The saturation field of the spin-2 Heisenberg J₁–J₂ chain with biquadratic and bicubic exchange

Each site n ∈ ℤ has a spin Sₙ of length 2 (ħ = 1), and

H = H₀ − h Sᶻ_total, with H₀ = Σₙ [Sₙ·Sₙ₊₁ + 0.5 Sₙ·Sₙ₊₂ − 0.2 (Sₙ·Sₙ₊₁)² − 0.1 (Sₙ·Sₙ₊₂)² + 0.1 (Sₙ·Sₙ₊₁)³].

Bracket h_sat, the least h at which the polarized state is a ground state.

Bounds and percentage ranges are rounded outwards (lower ends down, upper ends up). Excesses come from the printed numbers.

The polarized state has ⟨H₀⟩ = 4 + 0.5 × 4 − 0.2 × 16 − 0.1 × 16 + 0.1 × 64 = 7.6 per site. A magnon (one spin lowered by a step) of momentum k costs h + T(k), with T(k) = −7.6 + 7.2 cos k + 0.4 cos 2k.

With u = cos k, h + T = h + 0.8u² + 7.2u − 8. This is h at k = 0 and h − 14.4 at k = π. Over all k, the largest root in h occurs at k = π. Below it a magnon lowers the energy, so h_sat ≥ h₁ = 14.4, where h + T = 0.8(u + 1)(u + 8).

N magnons that change H₀ by E prove h_sat ≥ −E/N. A site named twice is lowered twice. On Bloch sums of the magnon pairs S₁S₁, S₁S₂, S₁S₃ and S₁S₄ with momentum 0, H₀ changes by [[−20, 4.2√6, 0.8√6, 0], [4.2√6, −13.9, 7.2, 0.4], [0.8√6, 7.2, −16, 7.2], [0, 0.4, 7.2, −15.2]], with lowest level at most −28.6869, so h_sat ≥ 14.3434, not yet above h₁. Each row below limits the span from the first magnon to the last, in sites, which cramps the larger N.

N | greatest span | states | momentum | mean span | h_sat ≥ | above h₁?
2 | 48 | 49 | 0 | 2.2 | 14.4948 | yes
3 | 24 | 325 | π | 0.6 | 17.5302 | yes
4 | 12 | 455 | 0 | 0.6 | 19.4317 | yes
5 | 8 | 494 | π | 4.3 | 18.3229 | yes
6 | 6 | 449 | 0 | 3.7 | 17.6262 | yes

The four magnons favour S₁S₁S₁S₁ (48%), S₁S₁S₁S₂ (16%) and S₁S₂S₂S₂ (16%), with the rest spread over other configurations.

From above, H is the sum of the translates of

K = (1/2) (S₁·S₂ + S₂·S₃ + S₁·S₃) − (1/10) [(S₁·S₂)² + (S₂·S₃)² + (S₁·S₃)²] + (1/20) [(S₁·S₂)³ + (S₂·S₃)³] − h[(1/3) (Sᶻ₁ + Sᶻ₂ + Sᶻ₃)],

whose polarized state lies below all its states with 1, 2, 3 and 4 magnons beyond h ≈ 16.200, 16.684, 21.234 and 24.1711 respectively (no larger number needs more than the highest of these), so h_sat ≤ 24.172. Longer runs of sites, and added terms that cancel between translates, give these upper bounds:

cluster | equal shares | best terms added | excess over 19.4317 | time
S₁S₂S₃ | 24.172 | 19.934 | 2.6% | 0.2 s
S₁…S₄ | 24.275 | 19.551 | 0.61% | 1 s

So 19.4317 ≤ h_sat ≤ 19.551, which exceeds h₁ by 34.9 to 35.8%. The lower bound comes from the row with N = 4 and greatest span 12, and the upper from the row S₁…S₄, by separate certificates that are not printed.

With coupling g on (Sₙ·Sₙ₊₁)³, and 2, 3 and 4 magnons kept within spans of only 32, 16 and 10 sites, which can understate or hide their binding:

g | h₁ | reached at | from 2 to 4 magnons | best upper bound on S₁S₂S₃
0.05 | 8 | k = π | 13.4815 (N = 4) | 14.1001
0.15 | 20.8 | k = π | 25.4586 (N = 4) | 26.3456
0.2 | 27.2 | k = π | 31.5179 (N = 4) | 32.7655
0.3 | 40 | k = π | 43.6789 (N = 4) | 45.6143
0.4 | 52.8 | k = π | 55.8657 (N = 4) | 58.4681